From D towards DQG, one inequality at a time: the azide ion (N₃⁻) with N1–N2–N3 at 105°, (4e, 4o)

The model geometry is linear, with these bond lengths in Å: N1–N2, N2–N3 1.18. From there the angle N1–N2–N3 is set to 105°. H is the Coulomb Hamiltonian of 4 electrons in the 4 natural orbitals of a ¹A₁ CASSCF/cc-pVDZ solution, with 9 inner orbitals (5 a₁, 1 b₁, 3 b₂) kept full. This finite model is defined by its integrals in double precision, and its lower bounds say nothing about the continuum.

Orbitals (C2v labels; main atomic weights):
1 (a₂): nonbonding π; N1/N3 2p 98%
2 (a₁): nonbonding; N1/N3 2p 93%
3 (b₂): nonbonding; N1/N3 2p 99%
4 (b₁): π*(N–N); N1/N3 2p 50%, N2 2p 45%

The determinant Φ with occupations |2200⟩ lies at −163.0808 hartree. E is H's lowest singlet eigenvalue, in millihartree (mEh) from there, and −E will be called the correlation energy. Starting from the D lower bound, how much does each short violated inequality of type Q or G buy?

Energy bounds are rounded outwards (lower ones down, upper ones up). The gaps and percentages that follow come from the printed numbers.

⟨H⟩ is linear in the one- and two-electron density matrices (the moments), so its minimum under conditions that every state obeys is a lower bound, here certified in interval arithmetic. The minimizing moments are called the optimum. With annihilators a, occupations n = a†a and their total N, ⟨B†B⟩ ≥ 0 for any linear combination B of monomials aa (D), a†a† (Q) or a†a (G). The moments are spin-invariant, and obey the sum rules ⟨X(N − 4)⟩ = ⟨XS_z⟩ = 0 for X = 1 or a†a.

Full CI (8 ¹A₁ functions) gives a state Ψ with the leading weights |2200⟩ 0.824, |2020⟩ 0.114, |1111⟩ 0.033, |0202⟩ 0.015, |0022⟩ 0.0098, |0220⟩ 0.0040 and occupations 1.910, 1.719, 0.289, 0.083. Ψ proves E ≤ −137.09 and is numerically exact, so a lower bound's gap to that is its own slack. D gives E ≥ −664.0, a gap of 384% of the correlation energy, and DQG gives E ≥ −143.99 (5.0%, in 0.07 s). Each step below finds a few monomials that expose a violation in the last optimum, imposes the condition on all their combinations (a small block of its matrix), and minimizes again. Progress is given as a share of the way from D to DQG. Moments are uncertified, and those of the D optimum include the occupations 0.001, 2.000, 1.999, 0.000.

Step 1. The optimum violates G on orbitals 2, 3 [nonbonding]. Take B₁ = a†₃↓a₂↓ and B₂ = a†₂↑a₃↑.
rounded mean of | Ψ | D
B₁†B₁ = n₂↓(1−n₃↓) = n₂↓ − n₂↓n₃↓ | 0.852 | 0.000
B₂†B₂ = (1−n₂↑)n₃↑ = n₃↑ − n₂↑n₃↑ | 0.137 | 0.000
B₁†B₂ = a†₂↓a₃↓a†₂↑a₃↑ = a†₂↑a†₂↓a₃↓a₃↑ | −0.319 | −1.500
In the last column B₁ has a mean square of about zero, which by Cauchy–Schwarz leaves no room for such a cross term. For B = B₁ + B₂, ⟨B†B⟩ = 0.000 + 0.000 − 2×1.500 = −3.000, against 0.351 in Ψ. Then E ≥ −538.7, up by 125.3, and 24% of the way.

Step 2. The optimum violates G on orbitals 1 [nonbonding π] and 2 [nonbonding]. For B = a†₂↑a₁↓, B†B = n₁↓(1−n₂↑) = n₁↓ − n₁↓n₂↑ has the mean 0.117 in Ψ, but −0.572 in that optimum. Then E ≥ −507.9, up by 30.8, and 30% of the way.

Step 3. The optimum violates G on orbitals 1 [nonbonding π], 2, 3 [nonbonding] and 4 [π*(N–N)]. Take B₁ = a†₃↑a₄↓ and B₂ = a†₂↑a₁↓.
rounded mean of | Ψ | after step 2
B₁†B₁ = (1−n₃↑)n₄↓ = n₄↓ − n₃↑n₄↓ | 0.018 | 0.026
B₂†B₂ = n₁↓(1−n₂↑) = n₁↓ − n₁↓n₂↑ | 0.117 | 0.000
B₁†B₂ = a†₄↓a₃↑a†₂↑a₁↓ = a†₂↑a†₄↓a₃↑a₁↓ | 0.022 | −0.330
In the last column B₂ has a mean square of about zero, which by Cauchy–Schwarz leaves no room for such a cross term. For B = B₁ + B₂, ⟨B†B⟩ = 0.026 + 0.000 − 2×0.330 = −0.634, against 0.179 in Ψ. Then E ≥ −483.5, up by 24.4, and 35% of the way.

Step 4. The optimum violates G on orbitals 1 [nonbonding π] and 2 [nonbonding]. Take B₁ = a†₂↓a₁↓ and B₂ = a†₁↑a₂↑.
rounded mean of | Ψ | after step 3
B₁†B₁ = n₁↓(1−n₂↓) = n₁↓ − n₁↓n₂↓ | 0.129 | 0.000
B₂†B₂ = (1−n₁↑)n₂↑ = n₂↑ − n₁↑n₂↑ | 0.033 | 0.000
B₁†B₂ = a†₁↓a₂↓a†₁↑a₂↑ = a†₁↑a†₁↓a₂↓a₂↑ | 0.024 | −0.764
In the last column B₁ has a mean square of about zero, which by Cauchy–Schwarz leaves no room for such a cross term. For B = B₁ + B₂, ⟨B†B⟩ = 0.000 + 0.000 − 2×0.764 = −1.528, against 0.210 in Ψ. Then E ≥ −479.7, up by 3.8, and 35% of the way.

Step 5. The optimum violates G on orbitals 1 [nonbonding π], 2, 3 [nonbonding] and 4 [π*(N–N)]. Take B₁ = a†₄↑a₁↑, B₂ = a†₂↑a₃↑ and B₃ = a†₂↓a₃↓.
rounded mean of | Ψ | after step 4
B₁†B₁ = n₁↑(1−n₄↑) = n₁↑ − n₁↑n₄↑ | 0.951 | 0.754
B₂†B₂ = (1−n₂↑)n₃↑ = n₃↑ − n₂↑n₃↑ | 0.137 | 0.245
B₃†B₃ = (1−n₂↓)n₃↓ = n₃↓ − n₂↓n₃↓ | 0.137 | 0.245
B₁†B₂ = a†₁↑a₄↑a†₂↑a₃↑ = −a†₁↑a†₂↑a₄↑a₃↑ | 0.049 | 0.429
B₁†B₃ = a†₁↑a₄↑a†₂↓a₃↓ = −a†₁↑a†₂↓a₄↑a₃↓ | 0.105 | 0.429
B₂†B₃ = a†₃↑a₂↑a†₂↓a₃↓ = −a†₂↓a†₃↑a₃↓a₂↑ | 0.010 | −0.001
For B = B₁ − B₂ − B₃, the last column gives ⟨B†B⟩ = 0.754 + 0.245 + 0.245 − 2×0.429 − 2×0.429 − 2×0.001 = −0.474, against 0.937 in Ψ. Then E ≥ −470.5, up by 9.2, and 37% of the way.

Step 6. The optimum violates G on orbitals 1 [nonbonding π], 2, 3 [nonbonding] and 4 [π*(N–N)]. Take B₁ = a†₃↓a₂↓, B₂ = a†₂↑a₃↑ and B₃ = a†₁↑a₄↑.
rounded mean of | Ψ | after step 5
B₁†B₁ = n₂↓(1−n₃↓) = n₂↓ − n₂↓n₃↓ | 0.852 | 0.697
B₂†B₂ = (1−n₂↑)n₃↑ = n₃↑ − n₂↑n₃↑ | 0.137 | 0.303
B₃†B₃ = (1−n₁↑)n₄↑ = n₄↑ − n₁↑n₄↑ | 0.038 | 0.230
B₁†B₂ = a†₂↓a₃↓a†₂↑a₃↑ = a†₂↑a†₂↓a₃↓a₃↑ | −0.319 | −0.460
B₁†B₃ = a†₂↓a₃↓a†₁↑a₄↑ = −a†₁↑a†₂↓a₄↑a₃↓ | 0.105 | 0.348
B₂†B₃ = a†₃↑a₂↑a†₁↑a₄↑ = −a†₁↑a†₃↑a₄↑a₂↑ | −0.048 | 0.083
For B = B₁ + B₂ − B₃, the last column gives ⟨B†B⟩ = 0.697 + 0.303 + 0.230 − 2×0.460 − 2×0.348 − 2×0.083 = −0.552, against 0.275 in Ψ. Then E ≥ −441.0, up by 29.5, and 43% of the way.

Step 7. The optimum violates Q on orbitals 1 [nonbonding π] and 2 [nonbonding]. Take B₁ = a†₁↑a†₂↓ and B₂ = a†₁↓a†₂↑.
rounded mean of | Ψ | after step 6
B₁†B₁ = (1−n₁↑)(1−n₂↓) = 1 − n₁↑ − n₂↓ + n₁↑n₂↓ | 0.024 | −0.102
B₂†B₂ = (1−n₁↓)(1−n₂↑) = 1 − n₁↓ − n₂↑ + n₁↓n₂↑ | 0.024 | −0.102
B₁†B₂ = a₂↓a₁↑a†₁↓a†₂↑ = a†₁↓a†₂↑a₂↓a₁↑ | −0.012 | 0.349
The last column's −0.102 for B₁ is already impossible, and the cross term makes it worse. For B = B₁ − B₂, ⟨B†B⟩ = −0.102 − 0.102 − 2×0.349 = −0.902, against 0.072 in Ψ. Then E ≥ −411.7, up by 29.3, and 49% of the way.

Step 8. The optimum violates G on orbitals 1 [nonbonding π], 2, 3 [nonbonding] and 4 [π*(N–N)]. Take B₁ = a†₄↓a₁↓, B₂ = a†₂↓a₃↓ and B₃ = a†₁↑a₄↑.
rounded mean of | Ψ | after step 7
B₁†B₁ = n₁↓(1−n₄↓) = n₁↓ − n₁↓n₄↓ | 0.951 | 0.760
B₂†B₂ = (1−n₂↓)n₃↓ = n₃↓ − n₂↓n₃↓ | 0.137 | 0.298
B₃†B₃ = (1−n₁↑)n₄↑ = n₄↑ − n₁↑n₄↑ | 0.038 | 0.240
B₁†B₂ = a†₁↓a₄↓a†₂↓a₃↓ = −a†₁↓a†₂↓a₄↓a₃↓ | 0.049 | 0.404
B₁†B₃ = a†₁↓a₄↓a†₁↑a₄↑ = a†₁↑a†₁↓a₄↓a₄↑ | −0.145 | −0.428
B₂†B₃ = a†₃↓a₂↓a†₁↑a₄↑ = −a†₁↑a†₃↓a₄↑a₂↓ | −0.022 | 0.142
For B = B₁ − B₂ + B₃, the last column gives ⟨B†B⟩ = 0.760 + 0.298 + 0.240 − 2×0.404 − 2×0.428 − 2×0.142 = −0.650, against 0.782 in Ψ. Then E ≥ −331.2, up by 80.5, and 64% of the way.

Step 9. The optimum violates G on orbitals 1 [nonbonding π], 2, 3 [nonbonding] and 4 [π*(N–N)]. Take B₁ = a†₃↑a₁↓ and B₂ = a†₂↑a₄↓.
rounded mean of | Ψ | after step 8
B₁†B₁ = n₁↓(1−n₃↑) = n₁↓ − n₁↓n₃↑ | 0.835 | 0.715
B₂†B₂ = (1−n₂↑)n₄↓ = n₄↓ − n₂↑n₄↓ | 0.021 | −0.035
B₁†B₂ = a†₁↓a₃↑a†₂↑a₄↓ = a†₁↓a†₂↑a₄↓a₃↑ | −0.105 | −0.292
The last column's −0.035 for B₂ is already impossible, and the cross term makes it worse. For B = B₁ + 2B₂, ⟨B†B⟩ = 0.715 − 4×0.035 − 4×0.292 = −0.593, against 0.499 in Ψ. Then E ≥ −323.3, up by 7.9, and 66% of the way.

Step 10. The optimum violates G on orbitals 3 [nonbonding] and 4 [π*(N–N)]. Take B₁ = a†₄↓a₃↓ and B₂ = a†₃↑a₄↑.
rounded mean of | Ψ | after step 9
B₁†B₁ = n₃↓(1−n₄↓) = n₃↓ − n₃↓n₄↓ | 0.132 | 0.086
B₂†B₂ = (1−n₃↑)n₄↑ = n₄↑ − n₃↑n₄↑ | 0.029 | 0.002
B₁†B₂ = a†₃↓a₄↓a†₃↑a₄↑ = a†₃↑a†₃↓a₄↓a₄↑ | 0.014 | 0.180
In the last column the cross term's size exceeds the Cauchy–Schwarz limit √(0.086×0.002) = 0.013. For B = B₁ − B₂, ⟨B†B⟩ = 0.086 + 0.002 − 2×0.180 = −0.272, against 0.133 in Ψ. Then E ≥ −319.7, up by 3.6, and 66% of the way.

Some later steps, taken in the same way:
step | type | the block's lowest eigenvalue | E ≥ | of the way | gap over −E
15 | G | −0.043 | −299.6 | 70% | 119%
20 | G | −0.014 | −292.6 | 71% | 113%
25 | G | −0.0038 | −292.2 | 71% | 113%

At step 10, withdrawing the block of step 1, 2, 3, 4, 5, 6, 7, 8, 9 or 10 would cost under 0.1, under 0.1, 6.2, 6.2, under 0.1, 111.3, under 0.1, 90.7, 10.6 or 3.6 mEh. After step 25 the search finds nothing more to add. After step 25, the whole matrices still have an eigenvalue of −0.0093 in Q and −0.40 in G.